Li₂⁵⁺ at a bond length of 4, lowest πu state: bounding the mean square distance from the axis from both sides by a moment bootstrap

An electron moves around two fixed nuclei on the z axis: A, of charge 3, at z = −2, and B, of charge 3, at z = 2. Its distances are a from A and b from B. E is the lowest level with angular momentum 1 about the z axis. In atomic units, without the constant Coulomb energy between A and B,
  H = −∇²/2 + V, with V = −3/a − 3/b.
Take it as known from a trial state that E ≤ −1.91955. The trial state's other means are not bounds, however. The task is to bound the mean square distance from the axis in the exact state, without a basis set.

Use the prolate spheroidal coordinates λ = (a + b)/4 and μ = (a − b)/4, and let p = λ² − μ², so that λ ≥ 1, −1 ≤ μ ≤ 1 and V = −3λ/p. The lowest state is unique and has no nodes beyond those that its symmetry forces, so it is χ times a function of λ and μ that is even in μ, where χ = x + iy. As ∇²χ = 0, ∇²(χf) = χΔf, where Δf = ∇²f + 2∇χ·∇f/χ. Then
  |∇λ|² = (λ² − 1)/(4p), |∇μ|² = (1 − μ²)/(4p), ∇λ·∇μ = 0, Δλ = λ/p, Δμ = −μ/p.
The quantity to bound is the mean of O = −4 + 4λ² + 4μ² − 4λ²μ². In the trial state, which comes from a large variational calculation, this mean is about 2.59 (computed).

Let ψ be the lowest state, ⟨X⟩ the mean of X with weight |ψ|², and g = ∇ ln(ψ/χ). For any function f, ⟨f(H − E)⟩ = 0, which after integrating by parts reads
  ⟨f|g|²/2 + f(V − E) − Δf/4⟩ = 0.
For any vector field Y, integrating by parts gives
  ⟨Y·g + div Y/2⟩ = 0,
where div includes the weight |χ|², so that div(h∇v) = ∇h·∇v + hΔv. Here Y and ∇f must stay bounded near the charges, have no jumps, and grow at most like a power, so that no boundary term is left. The bootstrap keeps a few of these identities, forgets that they come from a wave function, and allows any probability distribution of the configuration and of g that satisfies them. The bound is the most extreme mean of any allowed distribution. An identity that this distribution already satisfies can't improve it alone. One that it violates may not either, if other distributions tie with it. To prove a bound, add the identities with multipliers, so that f and Y become sums. Completing the square in g gives
  ⟨f(V − E) − Δf/4 + div Y/2 − |Y|²/(2f)⟩ ≤ 0, provided that f ≥ 0.
As f ≥ 0, this stays true with E raised to −1.91955. Call the function in these brackets U. Then if O + U ≥ C everywhere, ⟨O⟩ ≥ C, and if O − U ≤ C everywhere, ⟨O⟩ ≤ C. “Proved” means that this was verified rigorously for all configurations by Bernstein subdivision. Proved bounds are rounded outwards. Limits are for ε → 0⁺, and a vanishing probability can still add to a mean that is large there. The distributions are rounded, so they meet even the kept identities only to within about 3% of their terms.

Each round scans a list of 26 simple identities for single additions, taking each f with its matching Y. It also looks for groups, by adding all the identities up to some degree and, if they gain, dropping the least useful in turn. It sets aside additions that gain too little, are numerically doubtful, or would bring more than 6 new identities or 14 in all. Of the rest it keeps the one with the largest estimate of ln(old gap/new gap)/(n + 1), even if another has a better bound. Here n is the number of identities added, and the gap is to the trial state's mean of O. Any other additions shown are picked afterwards, and only if their bounds are worse and don't nearly tie. The tests on the distributions also come afterwards, and play no part in the choice.

First the lower bound. Start with (1) and (2):
  (1) f = 1: ⟨|g|²⟩/2 − 3⟨λ/p⟩ − E = 0.
  (2) Y = ∇λ: ⟨∇λ·g⟩ + ⟨λ/p⟩/2 = 0.
These alone give nothing beyond the range of O itself (computed).

Round 1. Some of the candidate identities:
  (3) Y = λμ∇μ: ⟨λμ∇μ·g⟩ + ⟨λ/p⟩/8 − 5⟨λμ²/p⟩/8 = 0.
  (4) Y = μ∇μ: ⟨μ∇μ·g⟩ + ⟨1/p⟩/8 − 5⟨μ²/p⟩/8 = 0.
  (5) f = μ²: ⟨μ²|g|²⟩/2 − ⟨1/p⟩/8 + 5⟨μ²/p⟩/8 − 3⟨λμ²/p⟩ − E⟨μ²⟩ = 0.
  (6) f = λ: ⟨λ|g|²⟩/2 − ⟨λ/p⟩/4 − 3⟨λ²/p⟩ − E⟨λ⟩ = 0.
  (7) Y = λ∇λ: ⟨λ∇λ·g⟩ + 5⟨λ²/p⟩/8 − ⟨1/p⟩/8 = 0.
Adding identities to those kept so far would give (computed):
  (3): ⟨O⟩ ≥ 0.66
  (4) and (5): ⟨O⟩ ≥ 1.37
  (6) and (7): no gain (meaning under about 1% of what is left to gain)
Keep (4) and (5). Leaving one of them out would give, for example (computed):
  (4) alone: ⟨O⟩ ≥ 0.27
  (5) alone: no gain
With f = 3 + 3μ² and Y = 18∇λ − 16μ∇μ, ⟨O⟩ ≥ 1.33 is proved.
The allowed distribution with the smallest ⟨O⟩ is about this one (computed), which no wave function has:
  probability 0.9 at λ = 1.28, μ = 0.63 (1.3 from B), with g = −4.3∇λ + 2.41∇μ
  probability 0.1 at λ = 1.3, μ = 1 (on the axis, 0.60 from B), with g = −3∇λ + 2.67∇μ

Round 2. Some of the candidate identities, tested on this distribution with E = −1.91955:
  (8) Y = μ²∇λ: ⟨μ²∇λ·g⟩ + ⟨λμ²/p⟩/2 = 0.
    Here the left side is −0.272 + 0.278 ≈ 0.006.
  (6) as above.
    Here the left side is 1.92 − 0.28 − 4.30 + 2.46 ≈ −0.20.
  (7) as above.
    Here the left side is −0.734 + 0.895 − 0.109 ≈ 0.052.
  (3) as above.
    Here the left side is 0.212 + 0.140 − 0.348 ≈ 0.004.
  (9) f = λ²: ⟨λ²|g|²⟩/2 + ⟨1/p⟩/8 − 5⟨λ²/p⟩/8 − 3⟨λ³/p⟩ − E⟨λ²⟩ = 0.
    Here the left side is 2.46 + 0.11 − 0.90 − 5.52 + 3.15 ≈ −0.70.
Adding identities to those kept so far would give (computed):
  (8): ⟨O⟩ ≥ 1.40
  (6) and (7): no gain
  (3), (6) and (9): ⟨O⟩ ≥ 1.69
Keep (3), (6) and (9). Leaving one of them out would give, for example (computed):
  (3) and (6) alone: no gain
  (6) and (9) alone: ⟨O⟩ ≥ 1.58
With f = 11.83 − 4.3λ + 0.9λ² + 5.5μ² and Y = 38∇λ + (16λμ − 55μ)∇μ, ⟨O⟩ ≥ 1.66 is proved.
The allowed distribution with the smallest ⟨O⟩ is about this one (computed), which no wave function has:
  probability 0.784 at λ = 1.28, μ = 0.63 (1.3 from B), with g = −3.81∇λ + 2.18∇μ
  probability 0.11 at λ = 2.12, μ = 1 (on the axis, 2.2 from B), with g = −3.1∇λ + 1.72∇μ
  probability 0.08 at λ = 1.56, μ = 0 (in the midplane), with g = −5.2∇λ
  probability 0.026 at λ = 1, μ = 0.82 (between A and B, 0.36 from B), with g = −3.13∇λ + 2.64∇μ
  probability 0.13ε at λ = 1 + ε, μ = 1 (at B), with g = −2.73∇λ + 2.8∇μ

Round 3. Some of the candidate identities, tested on this distribution with E = −1.91955:
  (10) f = λμ²: ⟨λμ²|g|²⟩/2 − ⟨λ/p⟩/8 + 3⟨λμ²/p⟩/8 − 3⟨λ²μ²/p⟩ − E⟨λμ²⟩ = 0.
    Here the left side is 0.78 − 0.13 + 0.19 − 2.01 + 1.25 ≈ 0.08.
  (7) as above.
    Here the left side is −0.768 + 0.875 − 0.105 ≈ 0.002.
  (8) as above.
    Here the left side is −0.238 + 0.253 ≈ 0.015.
  (11) Y = λμ²∇λ: ⟨λμ²∇λ·g⟩ + 5⟨λ²μ²/p⟩/8 − ⟨μ²/p⟩/8 = 0.
    Here the left side is −0.376 + 0.419 − 0.050 ≈ −0.007.
  (12) Y = λ²∇λ: ⟨λ²∇λ·g⟩ + 3⟨λ³/p⟩/4 − ⟨λ/p⟩/4 = 0.
    Here the left side is −1.16 + 1.42 − 0.27 ≈ −0.01.
Adding identities to those kept so far would give (computed):
  (7): ⟨O⟩ ≥ 1.70
  (8): ⟨O⟩ ≥ 1.75
  (10) and (11): ⟨O⟩ ≥ 1.96
  (12): ⟨O⟩ ≥ 1.71
Keep (10) and (11). Leaving one of them out would give, for example (computed):
  (10) alone: ⟨O⟩ ≥ 1.74
  (11) alone: no gain
With f = 16.99 − 5.8λ + 0.6λ² − 2.8μ² + 9λμ² and Y = (42 + 20λμ²)∇λ + (−28μ − 14λμ)∇μ, ⟨O⟩ ≥ 1.94 is proved.
The allowed distribution with the smallest ⟨O⟩ is about this one (computed), which no wave function has:
  probability 0.776 at λ = 1.37, μ = 0.57 (1.6 from B), with g = −3.84∇λ + 2.03∇μ
  probability 0.11 at λ = 1.62, μ = 1 (on the axis, 1.2 from B), with g = −3.55∇λ + 2.42∇μ
  probability 0.11 at λ = 1, μ = 0.67 (between A and B, 0.66 from B), with g = −3.5∇λ + 1.93∇μ
  probability 0.004 at λ = 3, μ = 0 (in the midplane), with g = −8.42∇λ
  probability 0.12ε at λ = 1 + ε, μ = 1 (at B), with g = −3.45∇λ + 2.33∇μ

Round 4. Some of the candidate identities, tested on this distribution with E = −1.91955:
  (12) as above.
    Here the left side is −1.11 + 1.38 − 0.26 ≈ 0.01.
  (13) f = λμ⁴: ⟨λμ⁴|g|²⟩/2 − 3⟨λμ²/p⟩/4 + 3⟨λμ⁴/p⟩/2 − 3⟨λ²μ⁴/p⟩ − E⟨λμ⁴⟩ = 0.
    Here the left side is 0.43 − 0.36 + 0.42 − 1.13 + 0.60 ≈ −0.04.
  (14) Y = λμ⁴∇λ: ⟨λμ⁴∇λ·g⟩ + 5⟨λ²μ⁴/p⟩/8 − ⟨μ⁴/p⟩/8 = 0.
    Here the left side is −0.219 + 0.236 − 0.028 ≈ −0.011.
  (7) as above.
    Here the left side is −0.757 + 0.862 − 0.103 ≈ 0.002.
Adding identities to those kept so far would give (computed):
  (12): no gain
  (13) and (14): ⟨O⟩ ≥ 2.30
  (7): no gain
Keep (13) and (14). Leaving one of them out would give, for example (computed):
  (14) alone: ⟨O⟩ ≥ 2.00
  (13) alone: ⟨O⟩ ≥ 1.97
With f = 28.095 − 6.3λ + 0.4λ² − 2.9μ² + 18.4λμ² − 7.5λμ⁴ and Y = (75.84 + 60λμ² − 35λμ⁴)∇λ + (−71.5μ − 14λμ)∇μ, ⟨O⟩ ≥ 2.28 is proved.

Now the upper bound. Start with (1) and (2).
No bound is found with these alone, so the search first adds (15) and (16):
  (15) f = λ³: ⟨λ³|g|²⟩/2 + 3⟨λ/p⟩/8 − 9⟨λ³/p⟩/8 − 3⟨λ⁴/p⟩ − E⟨λ³⟩ = 0.
  (16) Y = λ³∇λ: ⟨λ³∇λ·g⟩ + 7⟨λ⁴/p⟩/8 − 3⟨λ²/p⟩/8 = 0.
With f = 1.5λ³ − 1.48 and Y = (0.7 + 3λ³)∇λ, ⟨O⟩ ≤ 6.6 is proved.

Round 1. Adding identities to those kept so far would give (computed):
  (3): ⟨O⟩ ≤ 3.5
  (12): ⟨O⟩ ≤ 6.5
  (5) and (8): ⟨O⟩ ≤ 5.5
Keep (3). With f = 3.5λ³ − 0.53 and Y = (1 + 12λ³)∇λ − 15λμ∇μ, ⟨O⟩ ≤ 3.5 is proved.
The allowed distribution with the largest ⟨O⟩ is about this one (computed), which no wave function has:
  probability 0.52 at λ = 1.31, μ = 0.77 (1.1 from B), with g = −3.81∇λ + 2.06∇μ
  probability 0.36 at λ = 1.73, μ = 0 (in the midplane), with g = −3.59∇λ
  probability 0.12 at λ = 1, μ = 0.71 (between A and B, 0.58 from B), with g = −4.38∇λ + 3.59∇μ

Round 2. Some of the candidate identities, tested on this distribution with E = −1.91955:
  (9) as above.
    Here the left side is 2.55 + 0.10 − 0.87 − 5.72 + 4.01 ≈ 0.07.
  (12) as above.
    Here the left side is −1.19 + 1.43 − 0.26 ≈ −0.02.
  (4) as above.
    Here the left side is 0.151 + 0.103 − 0.248 ≈ 0.006.
  (11) as above.
    Here the left side is −0.245 + 0.371 − 0.050 ≈ 0.076.
  (7) as above.
    Here the left side is −0.786 + 0.873 − 0.103 ≈ −0.016.
Adding identities to those kept so far would give (computed):
  (9) and (12): ⟨O⟩ ≤ 3.34
  (4): no gain
  (11): ⟨O⟩ ≤ 3.20
  (7): ⟨O⟩ ≤ 3.42
Keep (11). With f = 3.16 + 2.5λ³ and Y = (9 + 8λ³ + 7λμ²)∇λ − 18λμ∇μ, ⟨O⟩ ≤ 3.22 is proved.
The allowed distribution with the largest ⟨O⟩ is about this one (computed), which no wave function has:
  probability 0.476 at λ = 1.43, μ = 0.69 (1.5 from B), with g = −3.55∇λ + 1.7∇μ
  probability 0.27 at λ = 1.73, μ = 0 (in the midplane), with g = −3.13∇λ
  probability 0.19 at λ = 1, μ = 0.66 (between A and B, 0.68 from B), with g = −3.54∇λ + 2.1∇μ
  probability 0.064 at λ = 1.65, μ = 1 (on the axis, 1.3 from B), with g = −3.93∇λ + 2.06∇μ

Round 3. Some of the candidate identities, tested on this distribution with E = −1.91955:
  (6) as above.
    Here the left side is 1.49 − 0.25 − 3.98 + 2.77 ≈ 0.03.
  (7) as above.
    Here the left side is −0.749 + 0.830 − 0.096 ≈ −0.015.
  (9) as above.
    Here the left side is 2.24 + 0.10 − 0.83 − 5.57 + 4.12 ≈ 0.06.
  (12) as above.
    Here the left side is −1.17 + 1.39 − 0.25 ≈ −0.03.
  (4) as above.
    Here the left side is 0.112 + 0.096 − 0.205 ≈ 0.003.
Adding identities to those kept so far would give (computed):
  (6) and (7): ⟨O⟩ ≤ 3.11
  (9) and (12): ⟨O⟩ ≤ 3.11
  (4) and (6): ⟨O⟩ ≤ 2.99
  (7): ⟨O⟩ ≤ 3.13
Keep (4) and (6). Leaving one of them out would give, for example (computed):
  (4) alone: ⟨O⟩ ≤ 3.11
  (6) alone: ⟨O⟩ ≤ 3.15
With f = −1.79 + 1.8λ + 2.69λ³ and Y = (−2.5 + 10.1λ³ + 8λμ²)∇λ + (30μ − 36λμ)∇μ, ⟨O⟩ ≤ 3.02 is proved.
The allowed distribution with the largest ⟨O⟩ is about this one (computed), which no wave function has:
  probability 0.565 at λ = 1.24, μ = 0.61 (1.3 from B), with g = −3.67∇λ + 1.6∇μ
  probability 0.3 at λ = 1.59, μ = 0 (in the midplane), with g = −3.21∇λ
  probability 0.08 at λ = 1.71, μ = 1 (on the axis, 1.4 from B), with g = −4.19∇λ + 2.14∇μ
  probability 0.039 at λ = 1, μ = 0.8 (between A and B, 0.40 from B), with g = −4.71∇λ + 1.78∇μ
  probability 0.016 at λ = 2.6, μ = 0 (in the midplane), with g = −3.49∇λ

Round 4. Some of the candidate identities, tested on this distribution with E = −1.91955:
  (5) as above.
    Here the left side is 0.38 − 0.09 + 0.18 − 1.09 + 0.61 ≈ −0.01.
  (8) as above.
    Here the left side is −0.173 + 0.182 ≈ 0.009.
  (12) as above.
    Here the left side is −1.06 + 1.32 − 0.24 ≈ 0.02.
  (14) as above.
    Here the left side is −0.184 + 0.168 − 0.019 ≈ −0.035.
Adding identities to those kept so far would give (computed):
  (5) and (8): ⟨O⟩ ≤ 2.97
  (12): ⟨O⟩ ≤ 2.99
  (14): ⟨O⟩ ≤ 2.91
Keep (14). With f = −1.6 + 1.7λ + 2.53λ³ and Y = (−2.6 + 9.4λ³ + 11λμ² − 5λμ⁴)∇λ + (17μ − 25λμ)∇μ, ⟨O⟩ ≤ 2.93 is proved.

Together, 2.28 ≤ ⟨O⟩ ≤ 2.93.